At which order in the interaction does each density-matrix bound fail? Singlet BeSe, (8e, 8o)

The bond length is set to 1.88 Å. H is the Coulomb Hamiltonian of 8 electrons in the 8 active orbitals of a ¹A₁ CASSCF/cc-pVDZ solution, with 15 inner orbitals (8 a₁, 1 a₂, 3 b₁, 3 b₂) kept full. The orbitals listed are the canonical Hartree–Fock orbitals of this H. This finite model is defined by its integrals in double precision, and its lower bounds say nothing about the continuum.

Orbitals (C2v labels; main atomic weights; outer means beyond the valence shells):
1 (a₁): mainly s (σ); Se 4s 86%, Be 2s 10%
2 (a₁): σ; Se 4p 70%, Be 2s 21%
3 (b₁), 4 (b₂): Se 4pπ
5 (a₁): σ*; Be 2s 63%, Se 4p 22%
6 (b₁), 7 (b₂): π*; Be 2p 76%, Se 4p 11%, non-valence 13%
8 (a₁): outer Se dσ

The determinant Φ with occupations |22220000⟩ lies at −2414.4126 hartree. E is H's lowest singlet eigenvalue, in millihartree (mEh) from there, and −E will be called the correlation energy. Now let F be Φ's Fock operator and H(λ) = F + λ(H − F), with integrals again in double precision. E(λ) is its lowest singlet eigenvalue minus ⟨Φ|H(λ)|Φ⟩. How do the lower bounds on E(λ)/λ² depend on λ?

Energy bounds are rounded outwards (lower ones down, upper ones up). The gaps and percentages that follow come from the printed numbers.

⟨H⟩ is linear in the one- and two-electron density matrices (the moments), so its minimum under conditions that every state obeys is a lower bound, here certified in interval arithmetic. The minimizing moments are called the optimum. With annihilators a, occupations n = a†a and their total N, ⟨B†B⟩ ≥ 0 for any linear combination B of monomials aa (D), a†a† (Q) or a†a (G). For aaa (T1) or a†aa (T2), the three-electron terms cancel in ⟨B†B + BB†⟩ ≥ 0. The moments are spin-invariant, and obey the sum rules ⟨X(N − 8)⟩ = ⟨XS_z⟩ = 0 for X = 1 or a†a.

The orbital energies are −831, −397, −315, −315, 133, 215, 215, 562 mEh. As λ → 0, E/λ² tends to the MP2 energy. In it, moving electrons i,j → a,b gives −c(x² + y² − xy)/Δ, with the repulsion integrals x = (i,a|j,b) and y = (i,b|j,a), the rise Δ in orbital energies, and c = 1, 2 or 4 orderings of the indices. The largest terms are:
3,4 → 6,7: (3,6|4,7) = −59 and (3,7|4,6) = −9, so −4×(59² + 9² − 59×9)/1060 = −11.4
2,4 → 5,7: (2,5|4,7) = −52 and (2,7|4,5) = −14, so −4×(52² + 14² − 52×14)/1060 = −8.2
2,3 → 5,6: (2,5|3,6) = 52 and (2,6|3,5) = 14, so −4×(52² + 14² − 52×14)/1060 = −8.2
4,4 → 7,7: (4,7|4,7) = 76, so −76²/1060 = −5.4
3,3 → 6,6: (3,6|3,6) = 76, so −76²/1060 = −5.4
2,2 → 5,5: (2,5|2,5) = 67, so −67²/1060 = −4.2
2,4 → 7,8: (2,7|4,8) = 11 and (2,8|4,7) = −32, so −4×(11² + 32² + 11×32)/1489 = −4.0
From unrounded integrals, all terms add up to −65.58 (uncertified).

Bounds on E/λ², from above by the numerically exact full-CI state Ψ, with each gap as a share of that correlation energy. Pauli caps each spin orbital at one electron, and – was not solved.
λ | weight of Φ | upper | D+Pauli | DQ | DG | DQG | DQG+T1 | DQG+T1+T2
1/32 | 0.99995 | −65.73 | −34763 (52788%) | −325 (394%) | −79.47 (21%) | −74.79 (14%) | −68.47 (4.2%) | –
1/16 | 0.99978 | −65.91 | −17840 (26967%) | −327 (396%) | −79.76 (21%) | −74.99 (14%) | −68.65 (4.2%) | –
1/8 | 0.9991 | −66.2982 | −9370 (14033%) | −331 (399%) | −80.41 (21%) | −75.44 (14%) | −69.04 (4.1%) | −66.3002 (0.0030%)
1/4 | 0.9964 | −67.1986 | −5121 (7521%) | −341 (407%) | −82.00 (22%) | −76.59 (14%) | −70.01 (4.2%) | −67.2095 (0.016%)
1/2 | 0.9843 | −69.5572 | −2985 (4191%) | −370 (432%) | −86.34 (24%) | −79.86 (15%) | −72.73 (4.6%) | −69.6259 (0.099%)
1 | 0.919 | −77.177 | −1921 (2389%) | −491 (536%) | −101.4 (31%) | −91.41 (18%) | −82.49 (6.9%) | −77.731 (0.72%)
2 | 0.075 | −141.05 | −1267 (798%) | −951 (574%) | −197.5 (40%) | −176.2 (25%) | −163.3 (16%) | −152.21 (7.9%)
−1/2 | 0.9862 | −64.6455 | −4091 (6228%) | −321 (397%) | −77.97 (21%) | −74.47 (15%) | −68.01 (5.2%) | −64.7009 (0.086%)
−1 | 0.925 | −69.100 | −2396 (3367%) | −372 (438%) | −85.09 (23%) | −81.70 (18%) | −74.48 (7.8%) | −69.669 (0.82%)
seconds at λ = 1 | – | – | 0.09 | 0.1 | 0.2 | 0.2 | 0.4 | 2.4

If a gap in E goes as λᵖ, then doubling λ multiplies the gap in E/λ² by 2ᵖ⁻².
conditions | λ | p
D+Pauli | 1/32 to 1/16 | 2 + log₂(17774.09/34697.27) = 1.0
DQ | 1/32 to 1/16 | 2 + log₂(261.09/259.27) = 2.0
DG | 1/32 to 1/16 | 2 + log₂(13.85/13.74) = 2.0
DQG | 1/32 to 1/16 | 2 + log₂(9.08/9.06) = 2.0
DQG+T1 | 1/32 to 1/16 | 2 + log₂(2.74/2.74) = 2.0
DQG+T1+T2 | 1/8 to 1/4 | 2 + log₂(0.0109/0.0020) = 4.4
To judge by these couplings: D+Pauli fails already at first order; DQ, DG, DQG and DQG+T1 get the second-order (MP2) term wrong; DQG+T1+T2 has an error that falls much faster than λ².

An eigenvalue is the least value of a condition's mean square over B with coefficients of norm 1. These are uncertified, like the moments below (– if above −10⁻⁵).
λ | 1/8 | 1/4 | 1/2 | 1 | 2 | −1/2 | −1
G at the DQ optimum | −0.032 | −0.12 | −0.46 | −1.6 | −3.0 | −0.34 | −1.1
T1 at the DQG optimum | −0.00010 | −0.00042 | −0.0019 | −0.011 | −0.15 | −0.0014 | −0.0057
T2 at the DQG optimum | −0.00013 | −0.00053 | −0.0025 | −0.015 | −0.15 | −0.0019 | −0.0078

At λ = 1/4, the DQ optimum violates G, for example on orbitals 3, 4 [Se 4pπ] and 6, 7 [π*]. Take B₁ = a†₇↑a₄↑, B₂ = a†₇↓a₄↓ and B₃ = a†₃↑a₆↑.
rounded mean of | Ψ | DQ
B₁†B₁ = n₄↑(1−n₇↑) = n₄↑ − n₄↑n₇↑ | 0.999 | 0.994
B₂†B₂ = n₄↓(1−n₇↓) = n₄↓ − n₄↓n₇↓ | 0.999 | 0.994
B₃†B₃ = (1−n₃↑)n₆↑ = n₆↑ − n₃↑n₆↑ | 0.001 | 0.006
B₁†B₂ = a†₄↑a₇↑a†₇↓a₄↓ = −a†₄↑a†₇↓a₇↑a₄↓ | 0.001 | 0.000
B₁†B₃ = a†₄↑a₇↑a†₃↑a₆↑ = a†₃↑a†₄↑a₇↑a₆↑ | 0.011 | 0.086
B₂†B₃ = a†₄↓a₇↓a†₃↑a₆↑ = a†₃↑a†₄↓a₇↓a₆↑ | 0.014 | 0.079
For B = B₁ + B₂ − 9B₃, the last column gives ⟨B†B⟩ = 0.994 + 0.994 + 81×0.006 + 2×0.000 − 18×0.086 − 18×0.079 = −0.496, against 1.631 in Ψ.

At λ = 1/4, the DQG optimum violates T1, for example on orbitals 3, 4 [Se 4pπ] and 7 [π*]. For B = a₇↑a₄↑a₃↑ (braces are anticommutators), {B†, B} = n₃↑n₄↑n₇↑ + (1−n₃↑)(1−n₄↑)(1−n₇↑) = 1 − n₃↑ − n₄↑ − n₇↑ + n₃↑n₄↑ + n₃↑n₇↑ + n₄↑n₇↑ has the mean 0.00015 in Ψ, but −0.00007 in that optimum.

At λ = 1/4, the DQG optimum violates T2, for example on orbitals 2 [σ], 3 [Se 4pπ] and 6 [π*]. Take B₁ = a†₆↓a₃↑a₂↓ and B₂ = a†₂↑a₆↑a₃↑.
rounded mean of | Ψ | DQG
{B₁†, B₁} = n₂↓n₃↑(1−n₆↓) + (1−n₂↓)(1−n₃↑)n₆↓ = n₆↓ + n₂↓n₃↑ − n₂↓n₆↓ − n₃↑n₆↓ | 0.99729 | 0.99763
{B₂†, B₂} = (1−n₂↑)n₃↑n₆↑ + n₂↑(1−n₃↑)(1−n₆↑) | 0.00019 | 0.00007
{B₁†, B₂} = −[n₃↑ + (1−n₃↑)]a†₂↑a†₂↓a₆↓a₆↑ = −a†₂↑a†₂↓a₆↓a₆↑ | 0.01026 | 0.01374
In the last column the cross term's size exceeds the Cauchy–Schwarz limit √(0.99763×0.00007) = 0.00836. For B = B₁ − 49B₂, ⟨B†B + BB†⟩ = 0.99763 + 2401×0.00007 − 98×0.01374 = −0.18082, against 0.44800 in Ψ.

At λ = 2, the DQ optimum violates G, for example on orbitals 3 [Se 4pπ] and 6 [π*]. Take B₁ = a†₆↑a₃↓ and B₂ = a†₃↑a₆↓.
rounded mean of | Ψ | DQ
B₁†B₁ = n₃↓(1−n₆↑) = n₃↓ − n₃↓n₆↑ | 0.637 | −0.369
B₂†B₂ = (1−n₃↑)n₆↓ = n₆↓ − n₃↑n₆↓ | 0.252 | −0.369
B₁†B₂ = a†₃↓a₆↑a†₃↑a₆↓ = −a†₃↑a†₃↓a₆↓a₆↑ | 0.280 | 0.973
The last column's −0.369 for B₁ is already impossible, and the cross term makes it worse. For B = B₁ − B₂, ⟨B†B⟩ = −0.369 − 0.369 − 2×0.973 = −2.684, against 0.329 in Ψ.

At λ = −1, the DG optimum violates Q, for example on orbitals 3, 4 [Se 4pπ] and 6 [π*]. Take B₁ = a†₆↑a†₆↓, B₂ = a†₄↑a†₄↓ and B₃ = a†₃↑a†₃↓.
rounded mean of | Ψ | DG
B₁†B₁ = (1−n₆↑)(1−n₆↓) = 1 − n₆↑ − n₆↓ + n₆↑n₆↓ | 0.9596 | 0.9545
B₂†B₂ = (1−n₄↑)(1−n₄↓) = 1 − n₄↑ − n₄↓ + n₄↑n₄↓ | 0.0070 | 0.0076
B₃†B₃ = (1−n₃↑)(1−n₃↓) = 1 − n₃↑ − n₃↓ + n₃↑n₃↓ | 0.0070 | 0.0076
B₁†B₂ = a₆↓a₆↑a†₄↑a†₄↓ = a†₄↑a†₄↓a₆↓a₆↑ | 0.0069 | 0.0031
B₁†B₃ = a₆↓a₆↑a†₃↑a†₃↓ = a†₃↑a†₃↓a₆↓a₆↑ | 0.0744 | 0.0859
B₂†B₃ = a₄↓a₄↑a†₃↑a†₃↓ = a†₃↑a†₃↓a₄↓a₄↑ | 0.0013 | −0.0042
For B = B₁ − 4B₂ − 8B₃, the last column gives ⟨B†B⟩ = 0.9545 + 16×0.0076 + 64×0.0076 − 8×0.0031 − 16×0.0859 − 64×0.0042 = −0.1055, against 0.3572 in Ψ.

The DQ gap is 17 times the DG gap with repulsion (λ = 1), and 19 times it with attraction (λ = −1).